Anticommuting sets for the cluster model in a field on a graph of seven sites and eleven bonds

Each site has a spin ½ with Pauli matrices X, Y, Z, and a string is a product of these. Enclose the lowest eigenvalue E₀ of
  (a) H = −2X₁Z₂Z₃ − 2Z₁X₂Z₄ − 4Z₁X₃Z₄Z₅Z₆ − 4Z₂Z₃X₄Z₅Z₆ − Z₃Z₄X₅Z₆Z₇ − Z₃Z₄Z₅X₆Z₇ − 2Z₅Z₆X₇ − 3X₁ − 3X₂ − X₃ − X₄ − 3X₅ − 3X₆ − X₇
  (b) H = −X₁Z₂Z₃ − Z₁X₂Z₄ − 3Z₁X₃Z₄Z₅Z₆ − 3Z₂Z₃X₄Z₅Z₆ − Z₃Z₄X₅Z₆Z₇ − Z₃Z₄Z₅X₆Z₇ − 3Z₅Z₆X₇ − Y₁ − Y₂ − Y₃ − Y₄ − 2Y₅ − 2Y₆ − 2Y₇

Bounds are rounded outwards (lower ones down, upper ones up). Percentages come from the rounded numbers as printed.

(a) Giving each term its own lowest eigenvalue, E₀ ≥ −31. These terms anticommute:
  X₁Z₂Z₃ with X₂, X₃
  Z₁X₂Z₄ with X₁, X₄
  Z₁X₃Z₄Z₅Z₆ with X₁, X₄, X₅, X₆
  Z₂Z₃X₄Z₅Z₆ with X₂, X₃, X₅, X₆
  Z₃Z₄X₅Z₆Z₇ with X₃, X₄, X₆, X₇
  Z₃Z₄Z₅X₆Z₇ with X₃, X₄, X₅, X₇
  Z₅Z₆X₇ with X₅, X₆
A sum Σ aP of mutually anticommuting strings squares to Σ a², so it is at least −√(Σ a²). Splitting the terms into such groups,
  −3X₁ − 2Z₁X₂Z₄ ≥ −√(9 + 4) = −√13
  −3X₂ − 4Z₂Z₃X₄Z₅Z₆ ≥ −√(9 + 16) = −5
  −X₃ − 2X₁Z₂Z₃ ≥ −√(1 + 4) = −√5
  −X₄ − Z₃Z₄Z₅X₆Z₇ ≥ −√(1 + 1) = −√2
  −3X₅ − 4Z₁X₃Z₄Z₅Z₆ ≥ −√(9 + 16) = −5
  −3X₆ − 2Z₅Z₆X₇ ≥ −√(9 + 4) = −√13
  −X₇ − Z₃Z₄X₅Z₆Z₇ ≥ −√(1 + 1) = −√2
and E₀ ≥ −10 − 2√2 − √5 − 2√13 ≥ −22.2756.

Putting a = ⟨P⟩ gives Σ⟨P⟩² ≤ 1 on any such set. These inequalities can be added with weights, even where the sets overlap. The weighted sets
  4 × {X₁Z₂Z₃, X₂}
  4 × {Z₁X₂Z₄, X₁}
  2 × {Z₂Z₃X₄Z₅Z₆, X₂}
  5 × {Z₂Z₃X₄Z₅Z₆, X₆}
  2 × {Z₁X₃Z₄Z₅Z₆, X₁}
  2 × {Z₁X₃Z₄Z₅Z₆, X₄}
  2 × {Z₁X₃Z₄Z₅Z₆, X₅}
  1 × {Z₁X₃Z₄Z₅Z₆, X₆}
  4 × {Z₅Z₆X₇, X₅}
  2 × {Z₃Z₄Z₅X₆Z₇, X₃}
  2 × {Z₃Z₄X₅Z₆Z₇, X₇}
add up to 4⟨X₁Z₂Z₃⟩² + 4⟨Z₁X₂Z₄⟩² + 7⟨Z₁X₃Z₄Z₅Z₆⟩² + 7⟨Z₂Z₃X₄Z₅Z₆⟩² + 2⟨Z₃Z₄X₅Z₆Z₇⟩² + 2⟨Z₃Z₄Z₅X₆Z₇⟩² + 4⟨Z₅Z₆X₇⟩² + 6⟨X₁⟩² + 6⟨X₂⟩² + 2⟨X₃⟩² + 2⟨X₄⟩² + 6⟨X₅⟩² + 6⟨X₆⟩² + 2⟨X₇⟩² ≤ 30. By Cauchy–Schwarz, with each squared coupling divided by its coefficient in that sum,
  ⟨H⟩² ≤ 30·(4/4 + 4/4 + 16/7 + 16/7 + 1/2 + 1/2 + 4/4 + 9/6 + 9/6 + 1/2 + 1/2 + 9/6 + 9/6 + 1/2) = 3375/7,
so E₀ ≥ −21.9578.

For an upper bound, start from the state with X₁Z₂Z₃ = Z₁X₂Z₄ = Z₂Z₃X₄Z₅Z₆ = Z₁X₃Z₄Z₅Z₆ = Z₅Z₆X₇ = Z₃Z₄Z₅X₆Z₇ = Z₃Z₄X₅Z₆Z₇ = 1. With c = cos θ and s = sin θ, U = exp(iθG/2) has U†PU = cP + i·sPG if P anticommutes with G. Apply U in turn for
  G = X₁Y₂Z₃, c₁ = 15/17, s₁ = −8/17
  G = Y₁X₂Z₄, c₂ = 15/17, s₂ = −8/17
  G = Z₃Z₄Z₅X₆Y₇, c₃ = 21/29, s₃ = −20/29
  G = Z₃Z₄Y₅X₆Z₇, c₄ = 40/41, s₄ = −9/41
Only products of the fixed strings have nonzero means in the starting state, so ⟨X₁Z₂Z₃⟩ = c₁ = 15/17, ⟨Z₁X₂Z₄⟩ = c₂ = 15/17, ⟨Z₁X₃Z₄Z₅Z₆⟩ = c₂c₄ = 600/697, ⟨Z₂Z₃X₄Z₅Z₆⟩ = c₁c₄ = 600/697, ⟨Z₃Z₄X₅Z₆Z₇⟩ = c₃ = 21/29, ⟨Z₃Z₄Z₅X₆Z₇⟩ = c₃c₄ = 840/1189, ⟨Z₅Z₆X₇⟩ = c₄ = 40/41, ⟨X₁⟩ = −s₂ = 8/17, ⟨X₂⟩ = −s₁ = 8/17, ⟨X₃⟩ = s₁s₃c₄ = 6400/20213, ⟨X₄⟩ = s₂s₃c₄ = 6400/20213, ⟨X₅⟩ = −c₃s₄ = 189/1189, ⟨X₆⟩ = 0, ⟨X₇⟩ = −s₃c₄ = 800/1189. This gives ⟨H⟩ = −2·(15/17) − 2·(15/17) − 4·(600/697) − 4·(600/697) − 21/29 − 840/1189 − 2·(40/41) − 3·(8/17) − 3·(8/17) − 6400/20213 − 6400/20213 − 3·(189/1189) − 800/1189 ≤ −18.4043.

Hence −21.9578 ≤ E₀ ≤ −18.4043, a gap of 19% of the trial energy's depth below the spectrum's mean (at 0). Numerically (uncertified) E₀ ≈ −19.5616, so the lower bound has 67% of the slack. In the numerical ground state the sets have Σ⟨P⟩² ≈ 0.97, 0.97, 0.83, 0.80, 0.83, 0.82, 0.80, 0.80, 0.95, 0.42, 1.00. Equality in the bound would need, among other things, ⟨Z₃Z₄X₅Z₆Z₇⟩ ≈ 0.68, ⟨Z₃Z₄Z₅X₆Z₇⟩ ≈ 0.68 and ⟨Z₁X₃Z₄Z₅Z₆⟩ ≈ 0.78, where that state has 0.03, 0.03 and 0.63.

(b) Term by term, E₀ ≥ −23. These terms anticommute:
  X₁Z₂Z₃ with Y₁, Y₂, Y₃
  Z₁X₂Z₄ with Y₁, Y₂, Y₄
  Z₁X₃Z₄Z₅Z₆ with Y₁, Y₃, Y₄, Y₅, Y₆
  Z₂Z₃X₄Z₅Z₆ with Y₂, Y₃, Y₄, Y₅, Y₆
  Z₃Z₄X₅Z₆Z₇ with Y₃, Y₄, Y₅, Y₆, Y₇
  Z₃Z₄Z₅X₆Z₇ with Y₃, Y₄, Y₅, Y₆, Y₇
  Z₅Z₆X₇ with Y₅, Y₆, Y₇
Grouping the terms,
  −Y₁ − X₁Z₂Z₃ ≥ −√(1 + 1) = −√2
  −Y₂ − Z₁X₂Z₄ ≥ −√(1 + 1) = −√2
  −Y₃ − Z₃Z₄Z₅X₆Z₇ ≥ −√(1 + 1) = −√2
  −Y₄ − Z₃Z₄X₅Z₆Z₇ ≥ −√(1 + 1) = −√2
  −2Y₅ − 3Z₂Z₃X₄Z₅Z₆ ≥ −√(4 + 9) = −√13
  −3Z₁X₃Z₄Z₅Z₆ − 2Y₆ ≥ −√(9 + 4) = −√13
  −3Z₅Z₆X₇ − 2Y₇ ≥ −√(9 + 4) = −√13
and E₀ ≥ −4√2 − 3√13 ≥ −16.4736.

The weighted sets
  3 × {X₁Z₂Z₃, Y₁}
  1 × {Z₁X₂Z₄, Y₁}
  2 × {Z₁X₂Z₄, Y₄}
  4 × {Z₂Z₃X₄Z₅Z₆, Y₂}
  2 × {Z₂Z₃X₄Z₅Z₆, Y₄}
  3 × {Z₂Z₃X₄Z₅Z₆, Y₅}
  4 × {Z₁X₃Z₄Z₅Z₆, Y₃}
  4 × {Z₁X₃Z₄Z₅Z₆, Y₅}
  1 × {Z₁X₃Z₄Z₅Z₆, Y₆}
  7 × {Z₅Z₆X₇, Y₆}
  2 × {Z₅Z₆X₇, Y₇}
  3 × {Z₃Z₄Z₅X₆Z₇, Y₇}
  3 × {Z₃Z₄X₅Z₆Z₇, Y₇}
add up to 3⟨X₁Z₂Z₃⟩² + 3⟨Z₁X₂Z₄⟩² + 9⟨Z₁X₃Z₄Z₅Z₆⟩² + 9⟨Z₂Z₃X₄Z₅Z₆⟩² + 3⟨Z₃Z₄X₅Z₆Z₇⟩² + 3⟨Z₃Z₄Z₅X₆Z₇⟩² + 9⟨Z₅Z₆X₇⟩² + 4⟨Y₁⟩² + 4⟨Y₂⟩² + 4⟨Y₃⟩² + 4⟨Y₄⟩² + 7⟨Y₅⟩² + 8⟨Y₆⟩² + 8⟨Y₇⟩² ≤ 39. By Cauchy–Schwarz,
  ⟨H⟩² ≤ 39·(1/3 + 1/3 + 9/9 + 9/9 + 1/3 + 1/3 + 9/9 + 1/4 + 1/4 + 1/4 + 1/4 + 4/7 + 4/8 + 4/8) = 1885/7,
so E₀ ≥ −16.4100.

For an upper bound, start from the state with X₁Z₂Z₃ = Z₁X₂Z₄ = Z₂Z₃X₄Z₅Z₆ = Z₁X₃Z₄Z₅Z₆ = Z₅Z₆X₇ = Z₃Z₄Z₅X₆Z₇ = Z₃Z₄X₅Z₆Z₇ = 1. Apply U in turn for
  G = Z₅X₆X₇, c₁ = 12/13, s₁ = 5/13
  G = Z₃Z₄Z₅X₆X₇, c₂ = 24/25, s₂ = 7/25
Then ⟨X₁Z₂Z₃⟩ = ⟨Z₁X₂Z₄⟩ = 1, ⟨Z₁X₃Z₄Z₅Z₆⟩ = ⟨Z₂Z₃X₄Z₅Z₆⟩ = c₁ = 12/13, ⟨Z₃Z₄X₅Z₆Z₇⟩ = ⟨Z₃Z₄Z₅X₆Z₇⟩ = ⟨Z₅Z₆X₇⟩ = c₁c₂ = 288/325, ⟨Y₁⟩ = ⟨Y₂⟩ = ⟨Y₃⟩ = ⟨Y₄⟩ = 0, ⟨Y₅⟩ = ⟨Y₆⟩ = s₁c₂ = 24/65, ⟨Y₇⟩ = c₁s₂ = 84/325. This gives ⟨H⟩ = −1 − 1 − 3·(12/13) − 3·(12/13) − 288/325 − 288/325 − 3·(288/325) − 2·(24/65) − 2·(24/65) − 2·(84/325) = −4538/325 ≤ −13.9630.

Hence −16.4100 ≤ E₀ ≤ −13.9630, a gap of 18% of the trial energy's depth below the spectrum's mean (at 0). Numerically E₀ ≈ −14.6352, so the lower bound has 73% of the slack. In the ground state the sets have Σ⟨P⟩² ≈ 0.90, 0.90, 0.84, 0.82, 0.76, 0.90, 0.76, 0.90, 0.90, 0.84, 0.90, 0.87, 0.87. Equality in the bound would need, among other things, ⟨Y₅⟩ ≈ 0.68, ⟨Y₃⟩ ≈ 0.59 and ⟨Y₄⟩ ≈ 0.59, where that state has 0.43, 0.21 and 0.21.